Ising model on the stuffed honeycomb lattice, with J₁, J₁′, J₂ and J₂′

The infinite stuffed honeycomb lattice consists of the integer points (x, y), of type A where x − y is divisible by 3 and B elsewhere, with metric R² = x² + xy + y². Each site has a spin σ = ±1, and H = Σ J σᵢσⱼ, counting each pair once, with couplings labelled by symmetry class.

class | R² | example | pairs per site
1 | 1 | (0,0) to (1,0), A–B | 2
1′ | 1 | (1,0) to (0,1), B–B | 1
2 | 3 | (2,0) to (0,1), B–B | 2
2′ | 3 | (0,0) to (1,1), A–A | 1

Bound the ground-state energy per site, E₀, for (J₁, J₁′, J₂, J₂′) = (−8, −2, 8, 1), (2, −1, 1, 1), (−12, 7, 7, −8), (6, 5, −1, 2) and (12, 13, 1, −3).

With spatial averages C = ⟨σᵢσⱼ⟩, the energy per site is E = 2J₁C₁ + J₁′C₁′ + 2J₂C₂ + J₂′C₂′. An inequality that holds in every state of a small cluster can be averaged over all the cluster's symmetry images. That makes it a linear constraint on these moments in any configuration, periodic or not. Below, a, b, c, … are the values on a cluster's sites, in order, and brackets give the classes of their pairs. Each step adds a constraint that the last optimum violates, and minimizes E again. The steps were picked from a wider search, with the final certificate known.

For (−8, −2, 8, 1), E = −16C₁ − 2C₁′ + 16C₂ + C₂′. Term by term, E ≥ −35 at the moments (C₁, C₁′, C₂, C₂′) = (1, 1, −1, −1).
On the triangle a (−1,0), b (0,0), c (0,1) [ab, bc in class 1; ac in 2], ⟨(a−b+c)²⟩ = 3 − 4C₁ + 2C₂ ≥ 1, as the sum is odd, so L₁ = 1 − 2C₁ + C₂ ≥ 0. It was −2 at the last optimum; now linear programming gives E ≥ −19 at (0, 1, −1, −1).
On the equilateral triangle a (2,0), b (0,1), c (1,2) [all pairs in class 2], (a+b+c)² ≥ 1 gives L₂ = 1 + 3C₂ ≥ 0. It was −2; now E ≥ −41/3 at (1/3, 1, −1/3, −1).
On (1,0), (2,0), (0,1) [ab, ac in 1′; bc in 2], (b+c−a)² ≥ 1 gives L₃ = 1 − 2C₁′ + C₂ ≥ 0. It was −4/3; now E ≥ −37/3 at (1/3, 1/3, −1/3, −1).
On (0,0), (1,0), (1,1) [ab, bc in 1; ac in 2′], (a−b+c)² ≥ 1 gives L₄ = 1 − 2C₁ + C₂′ ≥ 0. It was −2/3; now E ≥ −35/3 at (1/3, 1/3, −1/3, −1/3).
The certificate is E + 35/3 = 7L₁ + (8/3)L₂ + L₃ + L₄, in which no term is negative. From above, a search of periodic cells suggests σ = −1 only where y ≡ 0, 1 mod 4 (12-site cell). Per cell 8 of 24, 4 of 12, 16 of 24 and 8 of 12 pairs are antiparallel, which matches the optimum, so E₀ = −35/3.
Relative to the ordering energy (a uniformly random configuration’s energy minus this one’s), 35/3, the gap went 200%, 63%, 17%, 5.7%, 0, and dropping one constraint reopens it to 80% (L₁), 46% (L₂), 11% (L₃) or 5.7% (L₄). The simpler choice of σ = −1 only where x − y ≡ 0, 1, 5 mod 6 (6-site cell) has moments (1/3, −1/3, −1/3, −1/3), so the certificate's nonzero term is L₃ = 4/3, and it lies 4/3 above the lower bound.

For (2, −1, 1, 1), E = 4C₁ − C₁′ + 2C₂ + C₂′. With L₁ to L₄, E ≥ −6 at (−1, 1/3, −1/3, −1).
On the sites of L₁, (a+b+c)² ≥ 1 gives L₅ = 1 + 2C₁ + C₂ ≥ 0. It was −4/3; now E ≥ −4 at (−1, 1, 1, −1).
On the sites of L₄, (a+b+c)² ≥ 1 gives L₆ = 1 + 2C₁ + C₂′ ≥ 0. It was −2; now E ≥ −8/3 at (−1/3, 1/3, −1/3, −1/3).
The certificate is E + 8/3 = (1/6)L₂ + (1/2)L₃ + L₅ + L₆. Take σ = −1 only where 4x − y ≡ 0, 1, 2, 3, 5, 10 mod 12 (12-site cell). Per cell 16 of 24, 4 of 12, 16 of 24 and 8 of 12 pairs are antiparallel, which matches the optimum, so E₀ = −8/3.
Relative to the ordering energy, 8/3, the gap went 125%, 50%, 0, and dropping one constraint reopens it to 13% (L₂), 25% (L₃), 50% (L₅) or 50% (L₆). For general couplings the multipliers are (J₁′ + 4J₂ + 2J₂′ − 2J₁)/6 on L₂, −J₁′/2 on L₃, J₁ − J₂′ on L₅ and J₂′ on L₆. Varying J₂ alone, the proof holds for J₂ ≥ 3/4. Below 3/4 the structure is beaten by σ = −1 on type A and σ = +1 on type B, with moments (−1, 1, 1, 1).

For (−12, 7, 7, −8), E = −24C₁ + 7C₁′ + 14C₂ − 8C₂′. With L₁ to L₆, E ≥ −83/3 at (1/3, −1, −1/3, 1).
On (0,0), (1,0), (0,1) [ab, ac in 1; bc in 1′], (b+c−a)² ≥ 1 gives L₇ = 1 − 2C₁ + C₁′ ≥ 0. It was −2/3; now E ≥ −23 at (1/3, −1/3, −1/3, 1).
On a (1,−1), b (0,0), c (1,0), d (2,0), e (0,1), f (1,1) [ab, bc, be, cf, df, ef in 1; ac, cd, ce in 1′; ad, ae, de in 2; bf in 2′; af, bd in a further class 3, with R² = 4], ⟨(2a−2b+c+d+e+f)²⟩ = 12 − 10C₁ + 8C₁′ + 10C₂ − 4C₂′, so L₈ = 6 − 5C₁ + 4C₁′ + 5C₂ − 2C₂′ ≥ 0. It was −2/3; now E ≥ −287/13 at (5/13, −3/13, −3/13, 1).
On the centred hexagon a (1,−1), b (2,−1), c (0,0), d (1,0), e (2,0), f (0,1), g (1,1) [ab, ac, bd, be, cd, cf, dg, eg, fg in 1; ad, de, df in 1′; ae, af, ef in 2; bc, bg, cg in 2′; ag, bf, ce in 3], ⟨(2a−b−c+2d+e+f+g)²⟩ = 13 − 12C₁ + 16C₁′ + 10C₂ − 2C₂′ ≥ 1, so L₉ = 6 − 6C₁ + 8C₁′ + 5C₂ − C₂′ ≥ 0. It was −4/13; now E ≥ −131/6 at (1/3, −1/6, −1/3, 1).
On (0,0), (2,0), (1,1) [bc in 1; ac in 2′; ab in 3], (a+b−c)² ≥ 1 gives 1 − C₁ − C₂′ + C₃ ≥ 0. On a (1,−1), b (0,0), c (1,0), d (2,0), e (0,1) [ab, bc, be in 1; ac, cd, ce in 1′; ad, ae, de in 2; bd in 3], ⟨(a−b+c+d+e)²⟩ = 5 − 6C₁ + 6C₁′ + 6C₂ − 2C₃ ≥ 1, so 2 − 3C₁ + 3C₁′ + 3C₂ − C₃ ≥ 0. Adding these two cancels C₃ and leaves L₁₀ = 3 − 4C₁ + 3C₁′ + 3C₂ − C₂′ ≥ 0. It was −5/6; now E ≥ −20 at (1/2, 0, 0, 1).
The certificate is E + 20 = (29/4)L₁ + (1/4)L₇ + (9/4)L₁₀ + (23/4)(1 − C₂′). Take σ = −1 only at (0,1), (2,1), with periods (2,2), (−2,4) (12-site 2×2 cell). Per cell 6 of 24, 6 of 12, 12 of 24 and 0 of 12 pairs are antiparallel, which matches the optimum, so E₀ = −20.
Relative to the ordering energy, 20, the gap went 38%, 15%, 10%, 9.2%, 0, and dropping one constraint reopens it to 21% (L₁), 1.7% (L₇) or 9.2% (L₁₀). For general couplings the multipliers are (2J₂ − 3J₁ − 3J₁′)/4 on L₁, (J₁′ − 3J₁ − 6J₂)/4 on L₇, (J₁ + J₁′ + 2J₂)/4 on L₁₀ and (−J₁ − J₁′ − 2J₂ − 4J₂′)/4 on (1 − C₂′). Varying J₂ alone, the proof holds for 5/2 ≤ J₂ ≤ 43/6. Below 5/2 the structure is beaten by σ = +1 everywhere, with moments (1, 1, 1, 1).

For (6, 5, −1, 2), E = 12C₁ + 5C₁′ − 2C₂ + 2C₂′. With L₁ to L₁₀, E ≥ −17 at (−1, −1, 1, 1).
On the sites of L₇, (a+b+c)² ≥ 1 gives L₁₁ = 1 + 2C₁ + C₁′ ≥ 0. It was −2; now E ≥ −9 at (0, −1, 1, −1).
On (2,−1), (0,0), (1,1) [all pairs in class 2′], (a+b+c)² ≥ 1 gives L₁₂ = 1 + 3C₂′ ≥ 0. It was −2; now E ≥ −25/3 at (−1/3, −1/3, 1, −1/3).
On a (2,−1), b (0,0), c (1,0), d (2,0), e (0,1), f (1,1) [ac, ad, bc, be, cf, df, ef in 1; cd, ce in 1′; de in 2; ab, af, bf in 2′; ae, bd in 3], ⟨(a+2b+c−d+2e+f)²⟩ = 12 + 16C₁ + 2C₁′ − 4C₂ + 10C₂′, so L₁₃ = 6 + 8C₁ + C₁′ − 2C₂ + 5C₂′ ≥ 0. It was −2/3; now E ≥ −73/9 at (−2/9, −5/9, 1, −1/3).
On the sites of L₉, ⟨(a+2b+c+2d+e−f+g)²⟩ = 13 + 24C₁ + 4C₁′ − 2C₂ + 10C₂′ ≥ 1, so L₁₄ = 6 + 12C₁ + 2C₁′ − C₂ + 5C₂′ ≥ 0. It was −4/9; now E ≥ −8 at (−1/6, −2/3, 1, −1/3).
On (0,0), (2,0), (0,1) [ac in 1; bc in 2; ab in 3], (a−b+c)² ≥ 1 gives 1 + C₁ − C₂ − C₃ ≥ 0. On a (2,−1), b (0,0), c (1,0), d (0,1), e (1,1) [ac, bc, bd, ce, de in 1; cd in 1′; ab, ae, be in 2′; ad in 3], ⟨(a+b+c+d+e)²⟩ = 5 + 10C₁ + 2C₁′ + 6C₂′ + 2C₃ ≥ 1, so 2 + 5C₁ + C₁′ + 3C₂′ + C₃ ≥ 0. Adding these two cancels C₃ and leaves L₁₅ = 3 + 6C₁ + C₁′ − C₂ + 3C₂′ ≥ 0. It was −2/3; now E ≥ −23/3 at (0, −1, 1, −1/3).
The certificate is E + 23/3 = 4L₁₁ + (2/3)L₁₅ + (1/3)(1 + C₁′) + (4/3)(1 − C₂). Take σ = −1 only where x − y ≡ 0, 1, 4 mod 6 (6-site cell). Per cell 6 of 12, 6 of 6, 0 of 12 and 4 of 6 pairs are antiparallel, which matches the optimum, so E₀ = −23/3.
Relative to the ordering energy, 23/3, the gap went 122%, 17%, 8.7%, 5.8%, 4.3%, 0, and dropping one constraint reopens it to 70% (L₁₁) or 4.3% (L₁₅). As C₁ = (1/2)L₁₁ − (1/2)(1 + C₁′), any configuration within ε of E₀ has −(3/2)ε ≤ C₁ ≤ (1/8)ε.

For (12, 13, 1, −3), E = 24C₁ + 13C₁′ + 2C₂ − 3C₂′. With L₁ to L₁₅, E ≥ −536/33 at (−7/33, −19/33, −1/3, 1).
On the sites of L₃, (a+b+c)² ≥ 1 gives L₁₆ = 1 + 2C₁′ + C₂ ≥ 0. It was −16/33; now E ≥ −16 at (−1/3, −1/3, −1/3, 1).
On the sites of L₈, ⟨(2a+2b+c+d+e−f)²⟩ = 12 + 10C₁ + 8C₁′ + 10C₂ − 4C₂′, so L₁₇ = 6 + 5C₁ + 4C₁′ + 5C₂ − 2C₂′ ≥ 0. It was −2/3; now E ≥ −268/17 at (−5/17, −7/17, −3/17, 1).
On (0,0), (2,0), (1,1) [bc in 1; ac in 2′; ab in 3], (b+c−a)² ≥ 1 gives 1 + C₁ − C₂′ − C₃ ≥ 0. On a (1,−1), b (0,0), c (1,0), d (2,0), e (0,1) [ab, bc, be in 1; ac, cd, ce in 1′; ad, ae, de in 2; bd in 3], ⟨(a+b+c+d+e)²⟩ = 5 + 6C₁ + 6C₁′ + 6C₂ + 2C₃ ≥ 1, so 2 + 3C₁ + 3C₁′ + 3C₂ + C₃ ≥ 0. Adding these two cancels C₃ and leaves L₁₈ = 3 + 4C₁ + 3C₁′ + 3C₂ − C₂′ ≥ 0. It was −16/17; now E ≥ −76/5 at (−1/5, −3/5, 1/5, 1).
On a (2,−2), b (0,−1), c (1,−1), d (2,−1), e (3,−1), f (0,0), g (1,0), k (2,0), l (−1,1), m (0,1), o (1,1), p (2,1), r (0,2), add these lines, whose means follow the arrows:
  10(dg + fg + go) + 9(cd + cf + dk + fm + ko + mo) + 6(ad + bf + de + fl + op + or) → 120C₁
  18(cg + gk + gm) + 12(ac + bc + ek + kp + lm + mr) → 126C₁′
  6(ab + ag + bg + ck + cm + eg + ep + gl + gp + gr + km + lr) − 6(ae + bl + pr) → 54C₂
  −4(df + do + fo) → −12C₂′
Over 2¹³ states the least sum is −96, so L₁₉ = 16 + 20C₁ + 21C₁′ + 9C₂ − 2C₂′ ≥ 0. It was −4/5; now E ≥ −91/6 at (−1/4, −1/2, 1/6, 1).
The certificate is E + 91/6 = (21/2)L₁₁ + (13/24)L₁₈ + (1/24)L₁₉ + (19/8)(1 − C₂′). Take σ = −1 only where 2x − 5y ≡ 1, 2, 4, 5, 8, 13, 14, 16, 17, 22 mod 24 (24-site cell). Per cell 30 of 48, 18 of 24, 20 of 48 and 0 of 24 pairs are antiparallel, which matches the optimum, so E₀ = −91/6.
Relative to the ordering energy, 91/6, the gap went 7.1%, 5.5%, 3.9%, 0.22%, 0, and dropping one constraint reopens it to 60% (L₁₁), 2.9% (L₁₈) or 0.22% (L₁₉). As C₂ = 1/6 − (1/2)L₁₁ + (11/24)L₁₈ − (1/24)L₁₉ − (3/8)(1 − C₂′), any configuration within ε of E₀ has 1/6 − ε ≤ C₂ ≤ 1/6 + (11/13)ε.

The searches whose results were kept took 1 s.